Random isotopes in a harmonic two-leg ladder: the zero-point energy

Atoms of mass 1 on the infinite two-leg ladder have one displacement x each. A site has 2 leg bonds and 1 rung bond. A bond costs ½K(x_i − x_j)², with K = 2 (leg) and 1 (rung). Independently, with probability 1/2, each atom has its mass multiplied by 9.
Bound the quantum ground-state energy per atom, e, with ħ = 1.

Bounds and ranges, including those in percent, are rounded outwards (lower ends down, upper ends up). Gaps and other percentages come from the printed bounds.

Let ξ = 1 or 1/9 be the factor on an atom's inverse mass, so that ξ_k = ⟨ξᵏ⟩ = 5/9, 41/81, 365/729, 3281/6561, 29525/59049. With D the force-constant matrix in mass-weighted coordinates, e = ½ tr √D per atom. This is 1.04325 to 1.04330 if every ξ = 1, and 0.34775 to 0.34777 if every ξ = 1/9. It is jointly concave in the ξ's and, as a trace norm, jointly convex in their square roots. By Jensen's inequality, the uniform crystal with ξ = 5/9 gives e ≤ 0.7777, and that with ξ = 4/9 = ⟨√ξ⟩² gives e ≥ 0.6955. The latter is also the energy of two pure domains, up to rounding.

At most μ₀ = 1 mode per atom can have ω > 0. The moments μ_k = tr Dᵏ per atom are sums over closed walks on the atoms. Staying has the weight 5/m, and stepping along a bond −K/m. Using one atom j times brings a factor ξ_j:
μ₁ = 5ξ₁ = 25/9
μ₂ = 25ξ₂ + 9ξ₁² = 1250/81
μ₃ = 125ξ₃ + 135ξ₁ξ₂ = 73300/729
μ₄ = 625ξ₄ + 900ξ₁ξ₃ + 483ξ₂² + 96ξ₁²ξ₂ + 16ξ₁⁴ = 1537816/2187
μ₅ = 3125ξ₅ + 5625ξ₁ξ₄ + 6450ξ₂ξ₃ + 1200ξ₁²ξ₃ + 1200ξ₁ξ₂² + 400ξ₁³ξ₂ ≈ 5150.875

Now 2e sums ω over the modes, and μ_k sums ω²ᵏ. By Hölder's inequality, e ≤ ½√(μ₀μ₁) ≤ 0.8334 and e ≥ ½√(μ₁³/μ₂) ≥ 0.5892. Polynomials that are nonnegative for ω ≥ 0 and have no odd power beyond ω, summed over the modes, do better:
(ω − 1)²(ω − 2.5)²(ω² + 7ω + 14.75) = ω⁶ − 17ω⁴ + 138.1875ω² − 214.375ω + 92.1875 ≥ 0, so 428.75e ≤ 92.1875μ₀ + 138.1875μ₁ − 17μ₂ + μ₃, or e ≤ 0.7330.
ω(ω − 2)²(ω − 2.5)²(404ω³ + 3636ω² + 11821ω + 14580) = 404ω⁸ − 8682ω⁶ + 72845.25ω⁴ − 360575ω² + 364500ω ≥ 0, so 729000e ≥ 360575μ₁ − 72845.25μ₂ + 8682μ₃ − 404μ₄, or e ≥ 0.6396.

Such polynomials with n double roots need the moments up to μ_2n, and the best roots are Gauss nodes. The moments are exact, from an expansion in the fluctuations of ξ with the listed number of terms.
n | μ_2n/μ_(2n−1) | terms | e ≥ | e ≤ | gap/upper bound | seconds from n − 1 to n
2 | 6.99 | 117 | 0.647 | 0.732 | 12% | 0.003
3 | 7.58 | 451 | 0.676 | 0.715 | 5.5% | 0.004
4 | 7.94 | 1550 | 0.6894 | 0.7106 | 3.0% | 0.008
5 | 8.18 | 4970 | 0.6949 | 0.7085 | 1.9% | 0.02
6 | 8.35 | 15224 | 0.6970 | 0.7070 | 1.4% | 0.05
8 | 8.58 | 131974 | 0.6998 | 0.7054 | 0.79% | 0.5
10 | 8.74 | 1073386 | 0.7010 | 0.7047 | 0.53% | 5
11 | 8.80 | 3015342 | 0.7013 | 0.7045 | 0.45% | 13
In all, 0.7013 ≤ e ≤ 0.7045.

The random mixture lies 0.8% to 1.3% above two pure domains, so zero-point motion strictly favours demixing. At other probabilities, with n = 10:
probability | μ₁ | μ₂ | e ≥ | e ≤ | excess over domains
0.1 | 41/9 | 30.002 | 0.97553 | 0.97787 | 0.1% to 0.5%
0.25 | 35/9 | 1966/81 | 0.87388 | 0.87689 | 0.5% to 0.9%
0.75 | 5/3 | 202/27 | 0.5246 | 0.5285 | 0.5% to 1.4%
0.9 | 1 | 706/225 | 0.4176 | 0.4212 | 0.06% to 0.94%